Low levels of a power plus a logarithm, bounded by tangent power laws

In the continuum in three dimensions, H = −∇² + V(r) (ħ = 1, mass ½), with V(r) = r² + 15 ln r. A level (n,ℓ) has n radial nodes and angular momentum ℓ. Bound (0,0), (0,1), (1,0), (0,2), (1,1), (0,3), (1,2), (2,1) and (1,3), with errors relative to each level's kinetic energy.

Bounds are rounded outwards (lower ones down, upper ones up). Errors and gaps come from the printed numbers.

Here V′ = 15/r + 2r is positive, and V″ = 2 − 15/r². If V is a convex function of h(r), each tangent c + a h lies below V and bounds every level from below, by min–max. Concavity gives upper bounds. Any contact radius t is valid. The tables round the best t, and give the tangent's a and c, the level in the potential a h, and the bound that results. Errors are measured from the middle of the node count's intervals, in the last table.

For h = −1/r, rV″ + 2V′ = 15/r + 6r is positive, so V is convex in h. Then a = 15t + 2t³ and c = 15 + 3t² + 15 ln(t). The Coulomb levels give E ≥ c − 0.25a²/N², with N = n + ℓ + 1. This is best where t³V′ = 15t² + 2t⁴ equals 2N².
level | N | t | a | c | level of a h | lower | error
(0,0) | 1 | 0.36 | 5.4933 | 0.0640 | −7.5441 | −7.49 | 40%
(0,1) | 2 | 0.71 | 11.366 | 11.375 | −8.074 | 3.30 | 22%
(1,0) | 2 | 0.71 | 11.366 | 11.375 | −8.074 | 3.30 | 63%
(0,2) | 3 | 1.03 | 17.635 | 18.626 | −8.639 | 9.98 | 16%
(1,1) | 3 | 1.03 | 17.635 | 18.626 | −8.639 | 9.98 | 45%
(0,3) | 4 | 1.32 | 24.40 | 24.3917 | −9.3025 | 15.08 | 13%
(1,2) | 4 | 1.32 | 24.40 | 24.39 | −9.30 | 15.0 | 37%
(2,1) | 4 | 1.32 | 24.40 | 24.39 | −9.30 | 15.0 | 57%
(1,3) | 5 | 1.58 | 31.59 | 29.35 | −9.98 | 19.3 | 32%

For h = r², rV″ − V′ = −30/r is negative, so V is concave in h. Then a = 7.5/t² + 1 and c = 15 ln(t) − 7.5. The oscillator gives E ≤ c + M√a, with M = 4n + 2ℓ + 3. This is best where t³V′ = 15t² + 2t⁴ equals 0.5M².
level | M | t | a | c | level of a h | upper | error
(0,0) | 3 | 0.54 | 26.720 | −16.743 | 15.507 | −1.23 | 40%
(0,1) | 5 | 0.87 | 10.909 | −9.589 | 16.514 | 6.93 | 22%
(1,0) | 7 | 1.17 | 6.4789 | −5.145 | 17.818 | 12.68 | 44%
(0,2) | 7 | 1.17 | 6.4789 | −5.145 | 17.818 | 12.68 | 14%
(1,1) | 9 | 1.45 | 4.5672 | −1.927 | 19.234 | 17.31 | 31%
(0,3) | 9 | 1.45 | 4.5672 | −1.927 | 19.234 | 17.31 | 10%
(1,2) | 11 | 1.7 | 3.595 | 0.46 | 20.86 | 21.4 | 24%
(2,1) | 13 | 1.94 | 2.993 | 2.44 | 22.49 | 25.0 | 32%
(1,3) | 13 | 1.94 | 2.993 | 2.44 | 22.49 | 25.0 | 19%

For h = ln r, rV″ + V′ = 4r is positive, so V is convex in h. Then a = 15 + 2t² and c = t² − 2t² ln(t). By scaling, E ≥ c + a[ε − ½ ln a], where ε is a node-count bound for −∇² + ln r.
level | ε | t | a | c | level of a h | lower | error
(0,0) | 1.0443 | 0.44 | 15.387 | 0.511 | −4.962 | −4.46 | 1.6%
(0,1) | 1.6411 | 0.78 | 16.217 | 0.911 | 4.023 | 4.93 | 2.4%
(1,0) | 1.8474 | 0.94 | 16.77 | 0.993 | 7.339 | 8.33 | 5.7%
(0,2) | 2.0133 | 1.09 | 17.376 | 0.983 | 10.178 | 11.16 | 2.9%
(1,1) | 2.1509 | 1.23 | 18.026 | 0.887 | 12.708 | 13.59 | 7.3%
(0,3) | 2.2841 | 1.37 | 18.754 | 0.695 | 15.348 | 16.04 | 3.2%
(1,2) | 2.3874 | 1.5 | 19.500 | 0.425 | 17.593 | 18.01 | 8.2%
(2,1) | 2.4909 | 1.63 | 20.31 | 0.06 | 20.01 | 20.0 | 13%
(1,3) | 2.5797 | 1.74 | 21.055 | −0.326 | 22.237 | 21.91 | 8.6%

A validated node count gives the true levels. They are shown with the gap between the best bounds above, the uncertified kinetic energy and mean radius, and the local power 1 + rV″/V′ there:
level | E between | envelope gap | ⟨T⟩ | ⟨r⟩ | power
(0,0) | −4.334 and −4.333 | 41% | 7.81 | 0.497 | 0.06
(0,1) | 5.127 and 5.128 | 24% | 8.28 | 0.828 | 0.17
(1,0) | 8.834 and 8.835 | 49% | 8.83 | 1.06 | 0.26
(0,2) | 11.416 and 11.417 | 17% | 8.90 | 1.13 | 0.29
(1,1) | 14.291 and 14.292 | 39% | 9.60 | 1.34 | 0.39
(0,3) | 16.346 and 16.347 | 13% | 9.63 | 1.41 | 0.42
(1,2) | 18.867 and 18.868 | 33% | 10.4 | 1.60 | 0.51
(2,1) | 21.42 and 21.43 | 45% | 11.2 | 1.78 | 0.59
(1,3) | 22.881 and 22.882 | 27% | 11.3 | 1.83 | 0.62

Of the eight steps between these levels in order of energy, the envelopes prove (0,0) < (0,1), (0,1) < (1,0), (0,2) < (1,1) and (0,3) < (1,2). Convexity in −1/r itself (Baumgartner–Grosse–Martin) puts (1,0) above (0,1), (1,1) above (0,2), (1,2) above (0,3) and (2,1) above (1,2), in fact by 3.7, 2.9, 2.5 and 2.6. Concavity in r² puts (1,0) below (0,2), (1,1) below (0,3) and (2,1) below (1,3), in fact by 2.6, 2.1 and 1.5.